Ground-state phase diagram of the Ising model on the breathing pyrochlore lattice

The infinite breathing pyrochlore lattice has sites (0,0,0), (2,2,0), (2,0,2), (0,2,2), repeated with periods (5,5,0), (5,0,5) and (0,5,5), with metric R² = x² + y² + z². Each site has a spin σ = ±1, and H = Σ J σᵢσⱼ, counting each pair once, with couplings labelled by symmetry class.

class | R² | example | pairs per site
1 | 8 | (0,0,0) to (2,2,0) | 3/2
2 | 18 | (−3,−3,0) to (0,0,0) | 3/2
3 | 38 | (0,0,0) to (5,−3,2) | 6

Bound the ground-state energy per site, E₀, for all real J₁, J₂ and J₃.

With spatial averages C = ⟨σᵢσⱼ⟩, the energy per site is E = (3/2)J₁C₁ + (3/2)J₂C₂ + 6J₃C₃. An inequality that holds in every state of a small cluster can be averaged over all the cluster's symmetry images. That makes it a linear constraint on these moments in any configuration, periodic or not. Below, a, b, c, … are the values on a cluster's sites, in order, and brackets give the classes of their pairs.

On the triangle a (−3,−3,0), b (0,0,0), c (2,0,2) [bc in class 1; ab in 2; ac in 3], ⟨(a−b+c)²⟩ = 3 − 2C₁ − 2C₂ + 2C₃ ≥ 1, as the sum is odd, so L₁ = 1 − C₁ − C₂ + C₃ ≥ 0.
On the sites of L₁, (a+b−c)² ≥ 1 gives L₂ = 1 − C₁ + C₂ − C₃ ≥ 0.
On the equilateral triangle a (−5,2,−3), b (0,0,0), c (−3,5,2) [all pairs in class 3], (a+b+c)² ≥ 1 gives L₃ = 1 + 3C₃ ≥ 0.
On (−3,0,−3), (−3,−3,0), (0,0,0) [all pairs in class 2], (a+b+c)² ≥ 1 gives L₄ = 1 + 3C₂ ≥ 0.
On the sites of L₁, (b+c−a)² ≥ 1 gives L₅ = 1 + C₁ − C₂ − C₃ ≥ 0.
On (0,0,0), (2,2,0), (2,0,2) [all pairs in class 1], (a+b+c)² ≥ 1 gives L₆ = 1 + 3C₁ ≥ 0.
On (0,0,0), (5,5,0), (2,0,2) [ac in 1; bc in 3; ab in a further class 4′, with R² = 50], (a+b−c)² ≥ 1 gives 1 − C₁ − C₃ + C₄′ ≥ 0. On a (0,−3,−3), b (−3,0,−3), c (−3,−3,0), d (0,0,0), e (2,2,0) [de in 1; ab, ac, ad, bc, bd, cd in 2; ae, be in 3; ce in 4′], ⟨(a+b+c+d−e)²⟩ = 5 − 2C₁ + 12C₂ − 4C₃ − 2C₄′ ≥ 1, so 2 − C₁ + 6C₂ − 2C₃ − C₄′ ≥ 0. Adding these two cancels C₄′ and leaves L₇ = 3 − 2C₁ + 6C₂ − 3C₃ ≥ 0.
On (5,2,−3), (0,0,0), (5,5,0) [ac in 2; ab in 3; bc in 4′], (b+c−a)² ≥ 1 gives 1 − C₂ − C₃ + C₄′ ≥ 0. On a (−3,−3,0), b (0,0,0), c (2,2,0), d (2,0,2), e (0,2,2) [bc, bd, be, cd, ce, de in 1; ab in 2; ad, ae in 3; ac in 4′], ⟨(b+c+d+e−a)²⟩ = 5 + 12C₁ − 2C₂ − 4C₃ − 2C₄′ ≥ 1, so 2 + 6C₁ − C₂ − 2C₃ − C₄′ ≥ 0. Adding these two cancels C₄′ and leaves L₈ = 3 + 6C₁ − 2C₂ − 3C₃ ≥ 0.
On a (2,−3,−5), b (0,−3,−3), c (7,−3,0), d (0,0,0), e (2,2,0), f (5,−3,2), g (2,0,2) [ab, cf, de, dg, eg in 1; bd, fg in 2; ad, be, bg, cg, df, ef in 3; ac, ae, bf, ce in a further class 4, with R² = 50; af, ag, bc, cd in a further class 5, with R² = 58], ⟨(a+b+c−d−e+f−g)²⟩ = 7 + 10C₁ − 4C₂ − 12C₃ ≥ 1, so L₉ = 3 + 5C₁ − 2C₂ − 6C₃ ≥ 0.
On a (−3,0,−3), b (−5,2,−3), c (−3,−3,0), d (0,0,0), e (−8,2,0), f (−5,5,0), g (0,2,2), k (−3,5,2), l (−3,2,5), add these lines, whose means follow the arrows:
  −2(ab + dg + fk) → −6C₁
  2(ac + be + cd + ef + gl + kl) + ad + bf + gk → 15C₂
  −(af + ag + bd + bk + dk + fg) − 2(ae + bc + cg + dl + ek + fl) → −18C₃
  ak + bg + df − (ce + cl + el) → 0, in class 4
Over 2⁹ states the least sum is −9, so L₁₀ = 3 − 2C₁ + 5C₂ − 6C₃ ≥ 0.

These enclose a polytope with 9 vertices. As E is linear, its least value at a vertex bounds E₀ from below.

vertex | k with Lₖ = 0 | C₁ | C₂ | C₃ | E
I | 1, 2, 5, 9, 10 | 1 | 1 | 1 | (3J₁ + 3J₂ + 12J₃)/2
II | 3, 4, 6 | −1/3 | −1/3 | −1/3 | (−J₁ − J₂ − 4J₃)/2
III | 1, 2, 3, 4, 7 | 1 | −1/3 | −1/3 | (3J₁ − J₂ − 4J₃)/2
IV | 1, 3, 5, 6, 8 | −1/3 | 1 | −1/3 | (3J₂ − J₁ − 4J₃)/2
V | 4, 6, 9, 10 | −1/3 | −1/3 | 1/3 | (4J₃ − J₁ − J₂)/2
VI | 4, 7, 10 | 1/3 | −1/3 | 1/9 | (3J₁ − 3J₂ + 4J₃)/6
VII | 6, 8, 9 | −1/3 | 1/3 | 1/9 | (3J₂ + 4J₃ − 3J₁)/6
VIII | 2, 7, 10 | 9/13 | −3/13 | 1/13 | (27J₁ − 9J₂ + 12J₃)/26
IX | 5, 8, 9 | −3/13 | 9/13 | 1/13 | (27J₂ + 12J₃ − 9J₁)/26

Periodic structures realize these:
I: σ = +1 everywhere.
II: σ = −1 only where z ≡ 0 mod 5 (4-site cell).
III: σ = −1 only where y ≡ 0 mod 2 (8-site cell).
IV: σ = −1 only where y ≡ 0, 7 mod 10 (8-site cell).
V: σ = −1 only where 2x + y ≡ 0, 6, 7, 9 mod 10 (8-site cell).
VI: σ = −1 only at (7,0,−3), (5,2,−3), (−3,−3,0), (0,0,0), (10,0,0), (2,2,0), (−3,7,0), (5,−3,2), (2,0,2), (0,2,2), (0,5,5), (−3,0,7), with periods (10,5,−5), (10,−5,5), (5,10,5) (24-site cell).
VII: σ = −1 only at (0,−3,−3), (−3,0,−3), (−3,−3,0), (0,0,0), (−8,2,0), (0,−8,2), (−8,0,2), (0,2,2), (−3,5,2), (−3,2,5), (0,5,5), (0,0,10), with periods (10,5,−5), (10,−5,5), (5,10,5) (24-site cell).

No structure was found for VIII or IX, so the bounds do not meet everywhere. At J₁ = 4, J₂ = −2, J₃ = −1, for example, IX and VII give −51/13 ≤ E₀ ≤ −11/3, a gap of 2.0% of the range of the realized vertices' energies, −11/3 to 9. A structure found away from the vertices narrows this gap. A realized vertex is a ground state wherever no adjacent vertex (in brackets) is lower:
I: J₂ + 4J₃ ≤ 0 (III), J₁ + 4J₃ ≤ 0 (IV), J₁ + J₂ + 2J₃ ≤ 0 (V), J₁ + 4J₂ + 12J₃ ≤ 0 (VIII), 4J₁ + J₂ + 12J₃ ≤ 0 (IX).
II: J₁ ≥ 0 (III), J₂ ≥ 0 (IV), J₃ ≥ 0 (V).
III: J₂ + 4J₃ ≥ 0 (I), J₁ ≤ 0 (II), J₂ ≥ J₁ (IV), 8J₃ ≥ 3J₁ (VI), J₂ + 16J₃ ≥ 3J₁ (VIII).
IV: J₁ + 4J₃ ≥ 0 (I), J₂ ≤ 0 (II), J₁ ≥ J₂ (III), 8J₃ ≥ 3J₂ (VII), J₁ + 16J₃ ≥ 3J₂ (IX).
V: J₁ + J₂ + 2J₃ ≥ 0 (I), J₃ ≤ 0 (II), 3J₁ ≥ 4J₃ (VI), 3J₂ ≥ 4J₃ (VII).
VI: 3J₁ ≥ 8J₃ (III), 4J₃ ≥ 3J₁ (V), 21J₁ + 6J₂ ≥ 8J₃ (VIII).
VII: 3J₂ ≥ 8J₃ (IV), 4J₃ ≥ 3J₂ (V), 6J₁ + 21J₂ ≥ 8J₃ (IX).

The last table starts from the box in which each moment has its own range, and admits the Lₖ by cluster size. It counts the region's vertices and those that a structure realizes. The searches whose results were kept took 1 s.

inequalities | vertices | realized | relative volume
none | 8 | 1 | 9.03
up to 3 sites | 5 | 4 | 1.34
up to 5 sites | 6 | 4 | 1.26
up to 7 sites | 9 | 6 | 1.09
up to 9 sites | 9 | 7 | 1.00